Sturmian bounds for H₆⁵⁺ as a piece of the face-centred cubic lattice

Nuclei 1–6, each of charge 1, are fixed at (0,0,1), (1,0,0), (1,1,1), (2,0,1), (2,1,0) and (3,1,1), in units of 1.5/√2. An electron in ℝ³, at distances r₁, …, r₆ from them, has H = −½Δ − 1/r₁ − … − 1/r₆ in atomic units. We enclose its ground energy E.

Bounds are rounded outwards (lower ones down, upper ones up), and the ratios Mv/v up for E's lower bound and down for its upper one. Gaps and percentages of −E come from the printed bounds.

The point group C₂ makes the sites within {1,6}, {2,5} and {3,4} equivalent. The table gives the distances Rᵢⱼ, the potential of the other charges Zⱼ, and ⟨H⟩ (rounded up) in each nucleus's own 1s orbital. Distances, overlaps and matrices are shown rounded, but used unrounded.
site | to 1 | to 2 | to 3 | to 4 | to 5 | to 6 | Σ Zⱼ/Rᵢⱼ | 1s energy
1 | 0 | 1.5 | 1.5 | 2.12 | 2.60 | 3.35 | 2.49 | −2.79
2 | 1.5 | 0 | 1.5 | 1.5 | 1.5 | 2.60 | 3.05 | −3.21
3 | 1.5 | 1.5 | 0 | 1.5 | 1.5 | 2.12 | 3.14 | −3.28
Site 3 gives E ≤ −3.28, and merging all 6 units of charge gives E ≥ −18.

In the inner product of −½Δ + k²/2, k/rᵢ = Σₙ Pᵢₙ/n, where Pᵢₙ projects on the n² Sturmians of shell n about site i (hydrogen orbitals, all with exponent k). So H ≥ −k²/2 exactly when K = Σ ZᵢPᵢₙ/n is at most k (Birman–Schwinger). Past shell N, replacing 1/n by 1/(N+1) raises K and gives a lower bound on E, while replacing it by 0 gives an upper bound. As Σₙ Pᵢₙ = 1, either leaves a finite matrix.

For N = 1, K ≤ 3 + ½Σ ZᵢPᵢ₁, and that sum's nonzero eigenvalues are those of Mᵢⱼ = S(Rᵢⱼ)Zⱼ, with the overlap S(R) = (1+kR)e^(−kR). For a positive v, the top one lies between the least and greatest (Mv)ᵢ/vᵢ (Collatz–Wielandt). At k = 3.6, S(1.5) = 0.029, S(2.12) = 0.0042, S(2.60) = 0.00090 and the rest are under 0.0005. Here are M, with its columns summed over equivalent sites, and a v:
M | 1,6 | 2,5 | 3,4 | v | Mv/v
1 | 1.000 | 0.030 | 0.033 | 1 | 1.063
2 | 0.030 | 1.029 | 0.058 | 1 | 1.117
3 | 0.033 | 0.058 | 1.029 | 1 | 1.120
So K ≤ 3 + 1.120/2 ≤ 3.6, and E ≥ −6.48.
For the upper bound, K ≥ Σ ZᵢPᵢ₁. At k = 1.85, S(1.5) = 0.235, S(2.12) = 0.097, S(2.60) = 0.047 and S(3.35) = 0.015. Here are M, with its columns summed over equivalent sites, and a v:
M | 1,6 | 2,5 | 3,4 | v | Mv/v
1 | 1.015 | 0.283 | 0.333 | 2 | 1.937
2 | 0.283 | 1.235 | 0.471 | 3 | 1.894
3 | 0.333 | 0.471 | 1.235 | 3 | 1.927
So K reaches 1.894 ≥ 1.85, and E ≤ −1.71125.

More shells, with k tuned, give these bounds in interval arithmetic. Only functions invariant under C₂ are needed, as the ground state is positive.
N | functions | tail 6/(N+1) | lower | upper | gap/(−E) | time
1 | 3 | 3 | −6.33 | −1.77 | 114% | 20 ms
2 | 15 | 2 | −4.38 | −2.86 | 38% | 20 ms
3 | 42 | 3/2 | −4.09 | −3.60 | 12% | 20 ms
4 | 90 | 6/5 | −4.04 | −3.89 | 3.7% | 40 ms
6 | 273 | 6/7 | −4.012 | −3.987 | 0.62% | 0.1 s
8 | 612 | 2/3 | −4.007 | −3.996 | 0.27% | 0.6 s
12 | 1950 | 6/13 | −4.0044 | −4.0009 | 0.087% | 7.3 s
From N = 8 to 12 the gap falls like N^−2.8. The upper bound passes site 3's −3.28 by N = 3. An uncertified Ritz calculation in 294 Gaussians gives −4.0031.

A cut only misprices the weight beyond it. Here, uncertified, are the N = 12 trial state's weights ⟨Pᵢₙ⟩ in percent, the Gaussians' ⟨1/rᵢ⟩ = −∂E/∂Zᵢ, and the same derivative of the N = 2 lower bound.
site | n=1 | 2 | 3 | 4 | 5 | n>5 | ⟨1/rᵢ⟩ | at N=2
1 | 4.4 | 16.3 | 33.4 | 29.9 | 10.9 | 5.1 | 0.599 | 0.862
2 | 20.5 | 37.1 | 31.8 | 8.2 | 0.8 | 1.6 | 0.915 | 1.14
3 | 24.5 | 39.4 | 28.8 | 5.2 | 0.6 | 1.5 | 0.975 | 1.18
So ⟨−½Δ⟩ ≈ −4.003 + 2×0.599 + 2×0.915 + 2×0.975 ≈ 0.98. Cutting only some sites from 8 shells to 2 drops the lower bound from −4.007 to −4.203 for {1,6} (4.9% of −E), −4.057 for {2,5} (1.2%) and −4.044 for {3,4} (0.92%).

Changing the charge of {3,4}, at N = 8:
charge | E
0.25 | [−2.7045, −2.6947]
0.5 | [−3.1056, −3.0964]
0.75 | [−3.5382, −3.5289]
1 | [−4.007, −3.996]
1.25 | [−4.517, −4.501]
1.5 | [−5.071, −5.046]
E is concave in it, with slope −2⟨1/r₃⟩. So the chords from 1 to 0.75 and 1.25 prove 0.91 ≤ ⟨1/r₃⟩ ≤ 1.05.